A lower bound worked in full for disiloxane (H₃SiOSiH₃) with Si–O at 2.3 Å, (4e, 4o)

The model geometry is D3d, with these bond lengths in Å: each Si–O 1.62; Si1–H1, Si1–H2, Si1–H3, Si2–H4, Si2–H5, Si2–H6 1.46. Angles: Si1–O–Si2 180°, H1–Si1–O 107°. Dihedrals: H1–Si1–Si2–H4 60°, H3–Si1–Si2–H4 180°. From there Si1–O and Si2–O are set to 2.3 Å, the pieces moving rigidly. H is the Coulomb Hamiltonian of 4 electrons in the 4 natural orbitals of a ¹Ag CASSCF/6-31G solution, with 19 inner orbitals (7 ag, 2 bg, 3 au, 7 bu) kept full.

Orbitals (C2h labels; main atomic weights):
1 (ag): O 2s
2 (bu): σ(Si–O); O 2p 58%, Si 3p 35%
3 (bu): σ*(Si–O); Si 3p 43%, O 2p 41%
4 (ag): σ*(Si–O); Si 3p 62%, Si 3s 11%, non-valence 18%

With E_pq = Σ_σ a†_pσ a_qσ, and leaving out the constant energy of the nuclei and inner orbitals, H = Σ h_pq E_pq + ½ Σ (pq|rs)(E_pq E_rs − δ_qr E_ps). The integrals below, rounded to whole millihartrees (mEh), define this finite model, whose lower bounds say nothing about the continuum. Those not related to them by permutation symmetry are zero.
h₁₁ = −2759, h₂₂ = −1785, h₃₃ = −1487, h₄₄ = −1122, h₁₄ = 352, h₂₃ = −558
(11|11) = 731, (22|22) = 448, (33|33) = 518, (44|44) = 348, (11|22) = 528, (11|33) = 576, (11|44) = 442, (22|33) = 464, (22|44) = 382, (33|44) = 394
(12|12) = 93, (13|13) = 77, (14|14) = 74, (23|23) = 153, (24|24) = 64, (34|34) = 72
(11|14) = −162, (11|23) = 247, (12|13) = 75, (12|24) = 18, (12|34) = −65, (13|24) = −17, (13|34) = −42, (14|22) = −81, (14|23) = −94, (14|33) = −120, (14|44) = −59, (22|23) = 143, (23|33) = 187, (23|44) = 88, (24|34) = −38

Enclose its lowest singlet energy E by a trial state and a certificate short enough to check.

Energy bounds are rounded outwards (lower ones down, upper ones up), and floors on eigenvalues and the certificate's constant are rounded down. Gaps come from the printed energies.

The determinant Φ with occupations |2200⟩ has E₀ = 2h₁₁ + 2h₂₂ + (11|11) + (22|22) + 4(11|22) − 2(12|12) = −5983. These orthogonal functions have its spin:
E₃₂²Φ/2, with coupling to Φ (23|23) = 153, lies −2h₂₂ + 2h₃₃ − (22|22) + (33|33) − 4(11|22) + 4(11|33) + 2(12|12) − 2(13|13) = 890 above it
E₃₂E₄₁Φ, with squared norm 4 and coupling to Φ −2(13|24) + 4(14|23) = −342
E₄₂²Φ/2, with coupling to Φ (24|24) = 64
E₃₁²Φ/2, with coupling to Φ (13|13) = 77
E₄₁²Φ/2, with coupling to Φ (14|14) = 74
On Φ and these, H − E₀ has the lower triangle [0; 153, 890; −342, −246, 6760; 64, 72, 164, 920; 77, 93, 164, 0, 1955; 74, 0, −246, 93, 72, 2365]. The coefficients 1, −0.14, 0.05, −0.06, −0.03, −0.02 give E ≤ −5983 − 47.1781/1.0345 ≤ −6028.60. Full CI, which is numerically exact, gives E ≤ −6031.137, so the correlation energy E₀ − E is 48.137 mEh.

On 4 electrons, H is a sum over pairs of K = (h + h′)/3 + v, where h and h′ act on the pair's two electrons and v is their repulsion. A singlet has on average 3 singlet and 3 triplet pairs. Each costs at least K's lowest eigenvalue for its spin (the D condition). The normalized pair 11 has 2×(−2759)/3 + 731 = −1108.3, and 12 has (−2759 − 1785)/3 + 528 ± 93. Here are K's blocks, as rounded lower triangles, each with a floor on its eigenvalues that was proved by exact elimination.
Singlet 11, 14, 22, 23, 33, 44: [−1108.3; −63.2, −777.7; 93.0, 25.5, −742.0; 106.1, −82.0, −60.8, −473.7; 77.0, −59.4, 153.0, 1.4, −473.3; 74.0, 82.5, 64.0, −53.7, 72.0, −400.0] ≥ −1166.8
Singlet 12, 13, 24, 34: [−893.7; 136.0, −762.3; 54.3, −159.0, −523.0; −111.0, −44.7, −136.0, −403.7] ≥ −1017.1
Triplet 12, 13, 24, 34: [−1079.7; −14.0, −916.3; −18.3, 29.0, −651.0; 77.0, −39.3, −60.0, −547.7] ≥ −1091.2
Triplet 14, 23: [−925.7; −48.0, −779.7] ≥ −940.1
So E ≥ −3×1166.8 − 3×1091.2 = −6774.0, a gap of 1543% of the correlation energy.

Holes give the Q condition. The full shell has the Fock elements F₁₁ = −2759 + 731 + 2×528 − 93 + 2×576 − 77 + 2×442 − 74 = 820, F₂₂ = −1785 + 448 + 2×528 − 93 + 2×464 − 153 + 2×382 − 64 = 1101, F₃₃ = −1487 + 518 + 2×576 − 77 + 2×464 − 153 + 2×394 − 72 = 1597, F₄₄ = −1122 + 348 + 2×442 − 74 + 2×382 − 64 + 2×394 − 72 = 1452, F₁₄ = −247 and F₂₃ = 405, and the energy tr(h + F) = −2183. Its 4 holes have −F for h and the same repulsion, and form 3 singlet and 3 triplet pairs.
Singlet 11, 14, 22, 23, 33, 44: [184.3; −112.7, −241.3; 93.0, 25.5, −286.0; 106.1, −82.0, 11.3, −282.3; 77.0, −59.4, 153.0, 73.5, −546.7; 74.0, 33.0, 64.0, −53.7, 72.0, −620.0] ≥ −693.9
Singlet 12, 13, 24, 34: [−19.3; 187.0, −152.7; 19.3, −159.0, −405.0; −111.0, −79.7, −85.0, −550.3] ≥ −635.0
Triplet 12, 13, 24, 34: [−205.3; 37.0, −306.7; 16.7, 29.0, −533.0; 77.0, −4.3, −9.0, −694.3] ≥ −707.1
Triplet 14, 23: [−389.3; −48.0, −588.3] ≥ −599.4
So E ≥ −2183 − 3×693.9 − 3×707.1 = −6386.0, a gap of 737%.

Subtracting squares first does better. Let γ_pq = ⟨E_pq⟩ and Γ_pq,rs = Σ_στ ⟨a†_pσ a†_qτ a_sτ a_rσ⟩ = Γ_qp,sr = Γ_rs,pq in a real state, so that ⟨H⟩ = Σ h_pq γ_pq + ½ Σ (pr|qs) Γ_pq,rs. ‖B‖² is ⟨B†B⟩ summed over any spin components, P†_pq = a†_p↑a†_q↓ + a†_q↑a†_p↓ (one term if p = q), T†_pq creates a normalized triplet pair, and σ_pq = a†_p σ a_q with Pauli's matrices.
s₁ = ‖P†₁₂ + 0.86P†₁₃ + 0.18P†₂₄ − 0.06P†₃₄‖² = 3.5512 − 1.7396γ₁₁ − 1.0324γ₂₂ − 0.7432γ₃₃ − 0.036γ₄₄ − 0.2568γ₁₄ − 1.6984γ₂₃ + Γ₁₂,₁₂ + Γ₁₂,₂₁ + 0.7396Γ₁₃,₁₃ + 0.7396Γ₁₃,₃₁ + 0.0324Γ₂₄,₂₄ + 0.0324Γ₂₄,₄₂ + 0.0036Γ₃₄,₃₄ + 0.0036Γ₃₄,₄₃ + 1.72Γ₁₂,₁₃ + 0.36Γ₁₂,₂₄ + 1.72Γ₁₂,₃₁ − 0.12Γ₁₂,₃₄ + 0.36Γ₁₂,₄₂ − 0.12Γ₁₂,₄₃ + 0.3096Γ₁₃,₂₄ − 0.1032Γ₁₃,₃₄ + 0.3096Γ₁₃,₄₂ − 0.1032Γ₁₃,₄₃ − 0.0216Γ₂₄,₃₄ − 0.0216Γ₂₄,₄₃
s₂ = ‖T†₁₃ − 0.46T†₂₄‖² = 3.6348 − 1.5γ₁₁ − 0.3174γ₂₂ − 1.5γ₃₃ − 0.3174γ₄₄ + 0.5Γ₁₃,₁₃ − 0.5Γ₁₃,₃₁ + 0.1058Γ₂₄,₂₄ − 0.1058Γ₂₄,₄₂ − 0.46Γ₁₃,₂₄ + 0.46Γ₁₃,₄₂
s₃ = ‖σ₄₄ + 0.9σ₁₁‖² = 2.43γ₁₁ + 3γ₄₄ − 2.43Γ₁₁,₁₁ − 1.8Γ₁₄,₁₄ − 3.6Γ₁₄,₄₁ − 3Γ₄₄,₄₄
s₄ = ‖P†₂₂ + 0.81P†₁₁ + 0.19P†₃₃ + 0.09P†₄₄‖² = 1.7003 − 0.6561γ₁₁ − γ₂₂ − 0.0361γ₃₃ − 0.0081γ₄₄ + 0.32805Γ₁₁,₁₁ + 0.5Γ₂₂,₂₂ + 0.01805Γ₃₃,₃₃ + 0.00405Γ₄₄,₄₄ + 0.81Γ₁₁,₂₂ + 0.1539Γ₁₁,₃₃ + 0.0729Γ₁₁,₄₄ + 0.19Γ₂₂,₃₃ + 0.09Γ₂₂,₄₄ + 0.0171Γ₃₃,₄₄
s₅ = ‖P†₁₁ + 0.48P†₂₃ − 0.39P†₂₂ − 0.38P†₁₄‖² = 1.9017 − 1.1444γ₁₁ − 0.3825γ₂₂ − 0.2304γ₃₃ − 0.1444γ₄₄ + 0.76γ₁₄ + 0.3744γ₂₃ + 0.5Γ₁₁,₁₁ + 0.1444Γ₁₄,₁₄ + 0.1444Γ₁₄,₄₁ + 0.07605Γ₂₂,₂₂ + 0.2304Γ₂₃,₂₃ + 0.2304Γ₂₃,₃₂ − 0.76Γ₁₁,₁₄ − 0.39Γ₁₁,₂₂ + 0.96Γ₁₁,₂₃ + 0.2964Γ₁₄,₂₂ − 0.3648Γ₁₄,₂₃ − 0.3648Γ₁₄,₃₂ − 0.3744Γ₂₂,₂₃
s₆ = ‖E₂₃ − 0.96E₁₄ + 0.26E₃₂ − 0.14E₄₁‖² = 0.0196γ₁₁ + 0.0676γ₂₂ + γ₃₃ + 0.9216γ₄₄ + 0.9412Γ₁₄,₄₁ + 1.0676Γ₂₃,₃₂ + 0.2688Γ₁₁,₄₄ − 0.7792Γ₁₂,₄₃ − 1.9928Γ₁₃,₄₂ + 0.52Γ₂₂,₃₃
s₇ = ‖E₁₃ − 0.2E₄₃ + 0.04E₃₁‖² = 0.0016γ₁₁ + 1.04γ₃₃ + 1.0016Γ₁₃,₃₁ + 0.04Γ₃₄,₄₃ + 0.08Γ₁₁,₃₃ − 0.4Γ₁₃,₃₄ − 0.016Γ₁₄,₃₃
s₈ = ‖σ₁₃ − 0.29σ₂₄ + 0.08σ₄₂ − 0.06σ₃₁‖² = 0.0108γ₁₁ + 0.0192γ₂₂ + 3γ₃₃ + 0.2523γ₄₄ − 2.0072Γ₁₃,₁₃ − 1.0036Γ₁₃,₃₁ − 0.181Γ₂₄,₂₄ − 0.0905Γ₂₄,₄₂ + 0.36Γ₁₁,₃₃ − 0.1948Γ₁₂,₃₄ − 0.3896Γ₁₂,₄₃ + 1.1792Γ₁₄,₂₃ + 0.5896Γ₁₄,₃₂ + 0.1392Γ₂₂,₄₄
s₉ = ‖σ₂₄ + 0.3σ₁₃ + 0.05σ₃₁ − 0.04σ₄₂‖² = 0.0075γ₁₁ + 0.0048γ₂₂ + 0.27γ₃₃ + 3γ₄₄ − 0.185Γ₁₃,₁₃ − 0.0925Γ₁₃,₃₁ − 2.0032Γ₂₄,₂₄ − 1.0016Γ₂₄,₄₂ − 0.09Γ₁₁,₃₃ − 0.076Γ₁₂,₃₄ − 0.152Γ₁₂,₄₃ − 1.192Γ₁₄,₂₃ − 0.596Γ₁₄,₃₂ + 0.24Γ₂₂,₄₄

In ⟨H⟩ − 87s₁ − 258.3s₂ − 43.9s₃ − 188s₄ − 157s₅ − 175s₆ − 204.1s₇ − 67.8s₈ − 16s₉, these coefficients change:
constant: −3.5512×87 − 3.6348×258.3 − 1.7003×188 − 1.9017×157 ≥ −1866.05
γ₁₁: −2759 + 1.7396×87 + 1.5×258.3 − 2.43×43.9 + 0.6561×188 + 1.1444×157 − 0.0196×175 − 0.0016×204.1 − 0.0108×67.8 − 0.0075×16 ≈ −2028.47
γ₂₂: −1785 + 1.0324×87 + 0.3174×258.3 + 188 + 0.3825×157 − 0.0676×175 − 0.0192×67.8 − 0.0048×16 ≈ −1378.35
γ₃₃: −1487 + 0.7432×87 + 1.5×258.3 + 0.0361×188 + 0.2304×157 − 175 − 1.04×204.1 − 3×67.8 − 0.27×16 ≈ −1586.92
γ₄₄: −1122 + 0.036×87 + 0.3174×258.3 − 3×43.9 + 0.0081×188 + 0.1444×157 − 0.9216×175 − 0.2523×67.8 − 3×16 ≈ −1370.78
γ₁₄: 704 + 0.2568×87 − 0.76×157 ≈ 607.02
γ₂₃: −1116 + 1.6984×87 − 0.3744×157 = −1027.02
Γ₁₁,₁₁: 365.5 + 2.43×43.9 − 0.32805×188 − 0.5×157 ≈ 332
Γ₁₂,₁₂: 528 − 87 = 441
Γ₁₂,₂₁: 93 − 87 = 6
Γ₁₃,₁₃: 576 − 0.7396×87 − 0.5×258.3 + 2.0072×67.8 + 0.185×16 ≈ 521.55
Γ₁₃,₃₁: 77 − 0.7396×87 + 0.5×258.3 − 1.0016×204.1 + 1.0036×67.8 + 0.0925×16 ≈ 6.9
Γ₁₄,₁₄: 442 + 1.8×43.9 − 0.1444×157 ≈ 498.35
Γ₁₄,₄₁: 74 + 3.6×43.9 − 0.1444×157 − 0.9412×175 ≈ 44.66
Γ₂₂,₂₂: 224 − 0.5×188 − 0.07605×157 ≈ 118.06
Γ₂₃,₂₃: 464 − 0.2304×157 ≈ 427.83
Γ₂₃,₃₂: 153 − 0.2304×157 − 1.0676×175 ≈ −70
Γ₂₄,₂₄: 382 − 0.0324×87 − 0.1058×258.3 + 0.181×67.8 + 2.0032×16 ≈ 396.18
Γ₂₄,₄₂: 64 − 0.0324×87 + 0.1058×258.3 + 0.0905×67.8 + 1.0016×16 ≈ 110.67
Γ₃₃,₃₃: 259 − 0.01805×188 ≈ 255.61
Γ₃₄,₃₄: 394 − 0.0036×87 ≈ 393.69
Γ₃₄,₄₃: 72 − 0.0036×87 − 0.04×204.1 ≈ 63.52
Γ₄₄,₄₄: 174 + 3×43.9 − 0.00405×188 ≈ 304.94
Γ₁₁,₁₄: −324 + 0.76×157 = −204.68
Γ₁₁,₂₂: 93 − 0.81×188 + 0.39×157 = 1.95
Γ₁₁,₂₃: 150 − 0.96×157 = −0.72
Γ₁₁,₃₃: 77 − 0.1539×188 − 0.08×204.1 − 0.36×67.8 + 0.09×16 ≈ 8.77
Γ₁₁,₄₄: 74 − 0.0729×188 − 0.2688×175 ≈ 13.25
Γ₁₂,₁₃: 494 − 1.72×87 = 344.36
Γ₁₂,₂₄: 36 − 0.36×87 = 4.68
Γ₁₂,₃₁: 150 − 1.72×87 = 0.36
Γ₁₂,₃₄: −34 + 0.12×87 + 0.1948×67.8 + 0.076×16 ≈ −9.14
Γ₁₂,₄₂: −162 − 0.36×87 = −193.32
Γ₁₂,₄₃: −188 + 0.12×87 + 0.7792×175 + 0.3896×67.8 + 0.152×16 ≈ −12.35
Γ₁₃,₂₄: −130 − 0.3096×87 + 0.46×258.3 ≈ −38.12
Γ₁₃,₃₄: −84 + 0.1032×87 + 0.4×204.1 ≈ 6.62
Γ₁₃,₄₂: −188 − 0.3096×87 − 0.46×258.3 + 1.9928×175 ≈ 14.99
Γ₁₃,₄₃: −240 + 0.1032×87 ≈ −231.02
Γ₁₄,₂₂: 36 − 0.2964×157 ≈ −10.53
Γ₁₄,₂₃: −130 + 0.3648×157 − 1.1792×67.8 + 1.192×16 ≈ −133.6
Γ₁₄,₃₂: −34 + 0.3648×157 − 0.5896×67.8 + 0.596×16 ≈ −7.17
Γ₁₄,₃₃: −84 + 0.016×204.1 ≈ −80.73
Γ₂₂,₂₃: 286 + 0.3744×157 ≈ 344.78
Γ₂₂,₃₃: 153 − 0.19×188 − 0.52×175 = 26.28
Γ₂₂,₄₄: 64 − 0.09×188 − 0.1392×67.8 − 0.24×16 ≈ 33.8
Γ₂₄,₃₄: 176 + 0.0216×87 ≈ 177.88
Γ₂₄,₄₃: −76 + 0.0216×87 ≈ −74.12
Γ₃₃,₄₄: 72 − 0.0171×188 ≈ 68.79
Sharing each, unrounded, among its equal moments gives new integrals, and a new K.
Singlet 11, 14, 22, 23, 33, 44: [−688.31; −1.65, −590.07; 1.95, −7.45, −682.78; −0.51, −70.38, 1.73, −630.60; 8.77, −57.09, 26.28, 22.39, −546.73; 13.25, 59.64, 33.80, −53.74, 68.79, −303.97] ≥ −689.33
Singlet 12, 13, 24, 34: [−688.61; 1.19, −676.67; 6.85, −11.57, −409.53; −10.74, −11.03, −119.29, −528.69] ≥ −689.35
Triplet 12, 13, 24, 34: [−700.61; 0.83, −690.48; −2.17, −26.55, −630.87; 1.61, 17.65, −45.17, −655.73] ≥ −700.69
Triplet 14, 23: [−679.39; −63.22, −490.59] ≥ −698.61
So E ≥ −1866.05 − 3×689.35 − 3×700.69 = −6036.17, a gap of 10%, and with the short trial state −6036.17 ≤ E ≤ −6028.60.

What each square buys, with the weights optimized afresh each time:
square | E ≥ with those up to it | E ≥ with all but it
s₁ | −6493 | −6201.9
s₂ | −6424 | −6192.4
s₃ | −6389 | −6202.2
s₄ | −6293 | −6304
s₅ | −6238 | −6183.7
s₆ | −6160.2 | −6198.6
s₇ | −6092.7 | −6159.1
s₈ | −6035.7 | −6092.7
s₉ | −6035.6 | −6035.7

A semidefinite program over all squares of aa, a†a† and a†a (DQG) certifies −6032.397 (a gap of 2.6%, in 0.03 s). Adding T1 and T2′, the sums of two squares of cubic operators whose three-electron terms cancel, gives −6031.138 (exact but for rounding).